Ground-state bootstrap of coupled anharmonic modes

On the whole of ℝ², with ħ = 1, H = ½(p_x² + p_y²) + V and
  V = −0.5x² + 0.5x⁴ + 0.25y⁴ − 0.5xy − 0.5y³.
Bound the ground energy E₀ on both sides.

Bounds, including derived ones, are rounded outwards (lower ones down, upper ones up). Widths and growth factors come from the printed numbers, and keep two significant digits.

The partial derivatives of V are
  V_x = 2x³ − x − 0.5y
  V_y = y³ − 1.5y² − 0.5x
Stationarity, ⟨[H, O]⟩ = 0, gives
  O = xp_x: ⟨p_x²⟩ = 2⟨x⁴⟩ − ⟨x²⟩ − 0.5⟨xy⟩
  O = yp_y: ⟨p_y²⟩ = ⟨y⁴⟩ − 1.5⟨y³⟩ − 0.5⟨xy⟩
  O = p_x: 2⟨x³⟩ − ⟨x⟩ − 0.5⟨y⟩ = 0
  O = p_y: ⟨y³⟩ − 1.5⟨y²⟩ − 0.5⟨x⟩ = 0
So E₀ = ⟨ε⟩, with ε = 1.5x⁴ + 0.75y⁴ − 1.25y³ − x² − xy.

Every state has ⟨O†O⟩ ≥ 0, and the ground state also has ⟨O†[H, O]⟩ ≥ 0, as O cannot lower its energy. For O = ∂_x + W, with a polynomial W, these are ⟨P⟩ ≥ 0 and ⟨N⟩ ≥ 0, where
  P = xV_x + W² − W_x, N = ½V_xx − 2WV_x + 0.5|∇W|², and likewise in the other variables.

From below:
  O = ∂_x − 0.1 + 0.8x − 0.5y + 0.2x² + 0.1y²: P₁ = 2.04x⁴ + 0.04x²y² + 0.01y⁴ + 0.32x³ − 0.2x²y + 0.16xy² − 0.1y³ − 0.4x² − 1.3xy + 0.23y² − 0.56x + 0.1y − 0.79
  O = ∂_y − 0.7 − 0.4x + 0.3y + 0.2x² + 0.2y²: P₂ = 0.04x⁴ + 0.08x²y² + 1.04y⁴ − 0.16x³ + 0.12x²y − 0.16xy² − 1.38y³ − 0.12x² − 0.74xy − 0.19y² + 0.56x − 0.82y + 0.19
  ε − 0.5P₁ − 0.5P₂ = 0.46x⁴ − 0.06x²y² + 0.225y⁴ − 0.08x³ + 0.04x²y − 0.51y³ − 0.74x² + 0.02xy − 0.02y² + 0.36y + 0.3
This equals −0.23 + vᵀGv, where the positive pivots of G's Gaussian elimination show that it is a sum of squares:
  v = (y², x², y, x, 1), G = [0.225, −0.03, −0.255, 0, −0.157; −0.03, 0.46, 0.02, −0.04, −0.389; −0.255, 0.02, 0.294, 0.01, 0.18; 0, −0.04, 0.01, 0.038, 0; −0.157, −0.389, 0.18, 0, 0.53], pivots ≈ 0.23, 0.46, 0.0046, 0.018, 0.014
Hence E₀ ≥ −0.23.

From above:
  O = ∂_x + 2.2x − 0.1y: N₃ = −8.8x⁴ + 0.4x³y + 7.4x² + 2xy − 0.1y² + 1.925
  O = ∂_y − 0.1x + 1.7y: N₄ = 0.2xy³ − 3.4y⁴ − 0.3xy² + 5.1y³ − 0.1x² + 1.7xy + 1.5y² − 1.5y + 1.45
  −ε − 0.19N₃ − 0.25N₄ − 0.07V_x − 0.28V_y = 0.172x⁴ − 0.076x³y − 0.05xy³ + 0.1y⁴ − 0.14x³ + 0.075xy² − 0.305y³ − 0.381x² + 0.195xy + 0.064y² + 0.21x + 0.41y − 0.72825
This equals −1.15 + vᵀGv:
  v = (y², xy, x², y, x, 1), G = [0.1, −0.025, −0.012, −0.1525, −0.007, −0.098; −0.025, 0.024, −0.038, 0.0445, 0.02, 0.074; −0.012, −0.038, 0.172, −0.02, −0.07, −0.21; −0.1525, 0.0445, −0.02, 0.26, 0.0235, 0.205; −0.007, 0.02, −0.07, 0.0235, 0.039, 0.105; −0.098, 0.074, −0.21, 0.205, 0.105, 0.42175], pivots ≈ 0.10, 0.018, 0.076, 0.018, 0.0085, 0.028
Hence E₀ ≤ 1.15.

Give weight 1 to x and y and weight 2 to each momentum. Both conditions, for all O up to a total weight, and stationarity, for products of two such O, form a semidefinite program in the moments. Its least and greatest ⟨H⟩ bound E₀, and its duals are checked exactly. The width between the bounds is relative to the zero-point energy, E₀ − min V ≈ 1.57.

constraints | free moments | lower | upper | width | seconds
⟨V⟩ with position moments only | 14 | −1.2221 | none | — | 0.02
weight 2, without ⟨O†[H, O]⟩ ≥ 0 | 11 | −0.15 | none | — | 0.02
weight 2 (8 operators) | 17 | −0.15 | 0.98 | 0.72 | 0.03
weight 3 (16 operators) | 35 | 0.331 | 0.446 | 0.073 | 0.1
weight 4 (30 operators) | 52 | 0.34999 | 0.3568 | 0.0043 | 0.4
weight 5 (50 operators) | 85 | 0.35017222 | 0.350193 | 1.3×10⁻⁵ | 3
weight 6 (80 operators) | 115 | 0.35017308 | 0.35017323 | 9.6×10⁻⁸ | 11

Trial states give E₀ ≤ 0.374 (Hartree product) and E₀ ≤ 0.35017311 (44 oscillator states a variable). The bootstrap's upper bound passes the first at weight 4.

With constraints left out at weight 4, each bound's distance from the opposite end of the best interval, [0.35017308, 0.35017311], grows by the factor in brackets:

restriction | lower | upper
momenta appear in no product | 0.321 (×160) | 0.95 (×91)
no O above weight 2 mixes variables | 0.34948 (×3.8) | 0.364 (×2.1)
⟨O†[H, O]⟩ ≥ 0 only to weight 3, stationarity kept | 0.3418 (×46) | 0.444 (×14)
⟨O†O⟩ only to weight 3 | 0.3430 (×39) | 0.413 (×9.5)
no O of weight 4 acts on x | 0.3409 (×51) | 0.403 (×8.0)

The same constraints bound other means. The further columns are uncertified.

mean of | certified at weight 4 | a loose optimum at weight 2, without ⟨O†[H, O]⟩ ≥ 0 | Hartree product state
x | [0.375, 0.388] | 0.071 | 0.40
y | [1.028, 1.046] | 0.60 | 1.07
x² | [0.5603, 0.5658] | 0.87 | 0.56
y² | [1.582, 1.603] | 1.55 | 1.62
xy | [0.486, 0.501] | 0.58 | 0.43
x⁴ | [0.7434, 0.7529] | 0.78 | 0.73
p_x² | [0.6823, 0.6908] | 0.40 | 0.69

The covariance of x and y is in [0.080, 0.116], so they are correlated. The variance of y is at least 0.487, so the dipole sum rule makes its polarizability at least 4 × 0.487² ≥ 0.948. The harmonic approximation min V + ½Σω, with min V ≈ −1.222 and ω ≈ 1.79, 2.19, gives 0.768, which is provably too high.